Completing the square for a linear rotor in an axial field

(a) A linear rotor has H = L² + V with V = −cos θ, in units of its rotational constant. E₀ is its lowest energy. Bound E₀ from below by factorizing H, and from above by a trial state.
(b) As in (a), with V = −2 cos θ.
(c) As in (a), with V = −4 cos θ.

Bounds are rounded outwards (lower ones down, upper ones up). Gaps, and the percentages by which bounds miss, come from the rounded numbers as printed.

(a) The ground state has no node, so work among functions of θ alone. Here ∇²ψ = ψ″ + ψ′ cot θ, with weight sin θ. With c = cos θ ∈ [−1, 1], V = −c.

For real W(θ), integrating ‖ψ′ + Wψ‖² by parts gives H = A†A + U, with A = d/dθ + W and U = V + div W − W², where div W = W′ + W cot θ. As A†A ≥ 0, E₀ ≥ inf U, and a number lies under U if the difference can be written with no negative term.

With W = a sin θ, U = a²c² + (2a − 1)c − a², and inf U is largest near a = 0.431. For W = (5/12) sin θ,
  div W = 5c/6 and W² = 25/144 − 25c²/144
  U = 25c²/144 − c/6 − 25/144
  U + 31/144 = 25c²/144 − c/6 + 1/24 = (1/6)(c − 1/2)² + c²/144 ≥ 0
so E₀ ≥ −31/144 > −0.21528.

Upper bound. The mean energy of any trial state is at least E₀. Take ψ = 1 + c/2, so that ψ′ = −(1/2) sin θ. Averaging over the normalized measure, ⟨cⁿ⁺²⟩/⟨cⁿ⟩ = (n + 1)/(n + 3) and odd moments vanish, so ⟨c²⟩ = 1/3. Then
  norm = ⟨c²/4 + c + 1⟩ = 1/12 + 1 = 13/12
  kinetic = ⟨−c²/4 + 1/4⟩ = −1/12 + 1/4 = 1/6
  potential = ⟨−c³/4 − c² − c⟩ = −1/3
and E₀ ≤ (1/6 − 1/3)/(13/12) = −2/13 < −0.15384.

A more flexible state does better. Take ψ = 1 + c/2 + c²/12, so that ψ′ = (−c/6 − 1/2) sin θ. With ⟨c⁴⟩ = 1/5 as well,
  norm = ⟨c⁴/144 + c³/12 + 5c²/12 + c + 1⟩ = 1/720 + 5/36 + 1 = 821/720
  kinetic = ⟨−c⁴/36 − c³/6 − 2c²/9 + c/6 + 1/4⟩ = −1/180 − 2/27 + 1/4 = 23/135
  potential = ⟨−c⁵/144 − c⁴/12 − 5c³/12 − c² − c⟩ = −1/60 − 1/3 = −7/20
and E₀ ≤ (23/135 − 7/20)/(821/720) = −388/2463 < −0.15753.

So −0.21528 ≤ E₀ ≤ −0.15753, a gap of 6.9% of the zero-point energy (0.842). Numerically (uncertified) E₀ ≈ −0.157663. On the same scale the lower bound misses it by 6.8%, and the upper bounds −0.15384 and −0.15753 by 0.45% and 0.016%. In the numerical state, ⟨A†A⟩ makes up 4% of E₀ + 31/144 and ⟨U + 31/144⟩ the other 96%.

(b) With c = cos θ ∈ [−1, 1], V = −2c.

With W = a sin θ, U = a²c² + (2a − 2)c − a², and inf U is largest near a = 0.725. For W = (3/4) sin θ,
  div W = 3c/2 and W² = 9/16 − 9c²/16
  U = 9c²/16 − c/2 − 9/16
  U + 27/40 = 9c²/16 − c/2 + 9/80 = (9/16)(c − 4/9)² + 1/720 ≥ 0
so E₀ ≥ −27/40 = −0.675.

Upper bound. Take ψ = 1 + 2c/3, so that ψ′ = −(2/3) sin θ. Averaging over the normalized measure, ⟨cⁿ⁺²⟩/⟨cⁿ⟩ = (n + 1)/(n + 3) and odd moments vanish, so ⟨c²⟩ = 1/3. Then
  norm = ⟨4c²/9 + 4c/3 + 1⟩ = 4/27 + 1 = 31/27
  kinetic = ⟨−4c²/9 + 4/9⟩ = −4/27 + 4/9 = 8/27
  potential = ⟨−8c³/9 − 8c²/3 − 2c⟩ = −8/9
and E₀ ≤ (8/27 − 8/9)/(31/27) = −16/31 < −0.5161.

A more flexible state does better. Take ψ = 1 + 7c/8 + c²/4, so that ψ′ = (−c/2 − 7/8) sin θ. With ⟨c⁴⟩ = 1/5 as well,
  norm = ⟨c⁴/16 + 7c³/16 + 81c²/64 + 7c/4 + 1⟩ = 1/80 + 27/64 + 1 = 459/320
  kinetic = ⟨−c⁴/4 − 7c³/8 − 33c²/64 + 7c/8 + 49/64⟩ = −1/20 − 11/64 + 49/64 = 87/160
  potential = ⟨−c⁵/8 − 7c⁴/8 − 81c³/32 − 7c²/2 − 2c⟩ = −7/40 − 7/6 = −161/120
and E₀ ≤ (87/160 − 161/120)/(459/320) = −766/1377 < −0.5562.

So −0.6750 ≤ E₀ ≤ −0.5562, a gap of 8.3% of the zero-point energy (1.44). Numerically (uncertified) E₀ ≈ −0.55729. On the same scale the lower bound misses it by 8.2%, and the upper bounds −0.5161 and −0.5562 by 2.9% and 0.076%. In the numerical state, ⟨A†A⟩ makes up 7% of E₀ + 27/40 and ⟨U + 27/40⟩ the other 93%.

(c) With c = cos θ ∈ [−1, 1], V = −4c.

With W = a sin θ, U = a²c² + (2a − 4)c − a², and inf U is largest near a = 1.14. For W = (6/5) sin θ,
  div W = 12c/5 and W² = 36/25 − 36c²/25
  U = 36c²/25 − 8c/5 − 36/25
  U + 424/225 = 36c²/25 − 8c/5 + 4/9 = (36/25)(c − 5/9)² ≥ 0
so E₀ ≥ −424/225 > −1.885.

Upper bound. Take ψ = 1 + c, so that ψ′ = −sin θ. Averaging over the normalized measure, ⟨cⁿ⁺²⟩/⟨cⁿ⟩ = (n + 1)/(n + 3) and odd moments vanish, so ⟨c²⟩ = 1/3. Then
  norm = ⟨c² + 2c + 1⟩ = 1/3 + 1 = 4/3
  kinetic = ⟨−c² + 1⟩ = −1/3 + 1 = 2/3
  potential = ⟨−4c³ − 8c² − 4c⟩ = −8/3
and E₀ ≤ (2/3 − 8/3)/(4/3) = −3/2 = −1.5.

A more flexible state does better. Take ψ = 1 + 7c/4 + c², so that ψ′ = (−2c − 7/4) sin θ. With ⟨c⁴⟩ = 1/5 as well,
  norm = ⟨c⁴ + 7c³/2 + 81c²/16 + 7c/2 + 1⟩ = 1/5 + 27/16 + 1 = 231/80
  kinetic = ⟨−4c⁴ − 7c³ + 15c²/16 + 7c + 49/16⟩ = −4/5 + 5/16 + 49/16 = 103/40
  potential = ⟨−4c⁵ − 14c⁴ − 81c³/4 − 14c² − 4c⟩ = −14/5 − 14/3 = −112/15
and E₀ ≤ (103/40 − 112/15)/(231/80) = −1174/693 < −1.694.

So −1.885 ≤ E₀ ≤ −1.694, a gap of 8.3% of the zero-point energy (2.30). Numerically (uncertified) E₀ ≈ −1.7049. On the same scale the lower bound misses it by 7.8%, and the upper bounds −1.500 and −1.694 by 8.9% and 0.47%. In the numerical state, ⟨A†A⟩ makes up 9% of E₀ + 424/225 and ⟨U + 424/225⟩ the other 91%.